Three spin-½ fermions on a ring with a sideways force

Three spin-½ fermions (ħ = m = 1) move in the continuum on a ring of circumference 4, with −2 ≤ x ≤ 2, in the potential v(x) = −cos(πx/2). They have the Gaussian repulsion w(r) = 2 exp(−4r²) along the chord r = (4/π)|sin(πΔx/4)|. E is the lowest doublet without flux. What does a flux Φ of half a quantum do?

Bounds, including those on w and one-particle levels, are rounded outwards (lower ones down, upper ones up). Tabulated gaps come from the printed numbers.

The lowest one-particle levels are:
Φ | orbital | free wavenumber | energy to first order in v | certified at least
0 | 1 | 0 | 0 + 0 | −0.330
0 | 2, 3 | ±(1/2)π | 1.234 + 0 ± 0 | 1.166, 1.494
0 | 4, 5 | ±π | 4.935 + 0 ± 0 | 4.961, 4.962
½ | 1, 2 | ±(1/4)π | 0.308 + 0 ± 0.500 | −0.275, 0.686
½ | 3, 4 | ±(3/4)π | 2.776 + 0 ± 0 | 2.807, 2.846
Dropping w gives E ≥ −2 × 0.330 + 1.166 = 0.506, and w ≥ w(4/π) ≥ 0.003 for each of three pairs raises that to 0.515.

A preliminary trial state gives E ≤ 1.68. Bazley's inequality w ≥ P[P(w + c)⁻¹P]⁻¹P − c holds for any projection P and shift c > 0. If P keeps the orbital products with energy under the cutoff 1.68 + 3c, all others stay at or above 1.68, and a finite matrix gives the bound. Projected singly, the pairs in the orbitals (1,1,2), even or odd under exchange, would trade means for harmonic means:
pair | number | ⟨w⟩ | 1/⟨1/(w + 0.2)⟩ − 0.2
(1,1) even | 1 | 0.714 | 0.244
(1,2) odd | 1.5 | 0.490 − 0.358 ≈ 0.132 | 0.055
(1,2) even | 0.5 | 0.490 + 0.358 ≈ 0.848 | 0.348
First order is about 0.506 + 0.714 + 1.5 × 0.132 + 0.5 × 0.848 ≈ 1.842. The cutoff 2.28 keeps three doublets and gives 1.007. The best trial state's main configurations in the first eight orbitals have these uncertified weights.
orbitals | energy | in that matrix's lowest state | in the best trial state
(1,1,2) | −2 × 0.330 + 1.166 = 0.506 | 1.0000 | 0.9406
(1,2,3) | −0.330 + 1.166 + 1.494 = 2.330 | left out | 0.0441
(2,3,3) | 1.166 + 2 × 1.494 = 4.154 | left out | 0.0044
(1,1,4) | −2 × 0.330 + 4.961 = 4.301 | left out | 0.0041
(1,2,5) | −0.330 + 1.166 + 4.962 = 5.798 | left out | 0.0031
(1,3,4) | −0.330 + 1.494 + 4.961 = 6.125 | left out | 0.0018
(2,3,5) | 1.166 + 1.494 + 4.962 = 7.622 | left out | 0.0005
all others | – | under 0.0005 | 0.0014

Rayleigh–Ritz gives upper bounds, and gaps are relative to w's effect, 1.17.
c | cutoff | states | lower | upper | gap | time
0.2 | 2.28 | 3 | 1.00 | 1.85 | 73% | 40 ms
1 | 4.68 | 10 | 1.49 | 1.73 | 21% | 40 ms
3 | 10.68 | 32 | 1.639 | 1.690 | 4.4% | 50 ms
7 | 22.68 | 110 | 1.6716 | 1.6757 | 0.35% | 70 ms
15 | 46.68 | 314 | 1.67436 | 1.67447 | 0.0094% | 0.13 s
30 | 91.68 | 904 | 1.6744328 | 1.6744337 | 7.7×10⁻⁵% | 0.78 s
So 1.6744328 ≤ E ≤ 1.6744337. Even without w, the enclosures of the orbital energies would leave a gap of 4.8×10⁻⁷. The trial state has ⟨Σw⟩ ≈ 1.01 and largest natural occupations 1.974, 0.998, 0.022, 0.004.

The same method encloses the other states.
state | bound without w | main orbitals and weight | lower | upper | minus E
lowest quartet at Φ = 0 | 2.330 | (1,2,3), over 99% | 2.7342063 | 2.7342073 | [1.0597726, 1.0597745]
lowest doublet at Φ = ½ | 0.136 | (1,1,2), 96% | 1.2375110 | 1.2375118 | [−0.4369227, −0.4369210]
lowest quartet at Φ = ½ | 3.218 | (1,2,3), over 99% | 3.6325141 | 3.6325151 | [1.9580804, 1.9580823]
The flux lowers the ground state by between 0.4369210 and 0.4369227. The ground state is a doublet at both fluxes.

Other repulsions give:
w | ground state at Φ = 0 | at Φ = ½ | shift
0.2 exp(−4r²) | doublet [0.63904, 0.63905] | doublet [0.26022, 0.26023] | [−0.37883, −0.37881]
0.5 exp(−4r²) | doublet [0.83025, 0.83026] | doublet [0.43824, 0.43826] | [−0.39202, −0.39199]
exp(−4r²) | doublet [1.13189, 1.13191] | doublet [0.72098, 0.72100] | [−0.41093, −0.41089]
3 exp(−4r²) | doublet [2.14315, 2.14317] | doublet [1.69477, 1.69479] | [−0.44840, −0.44836]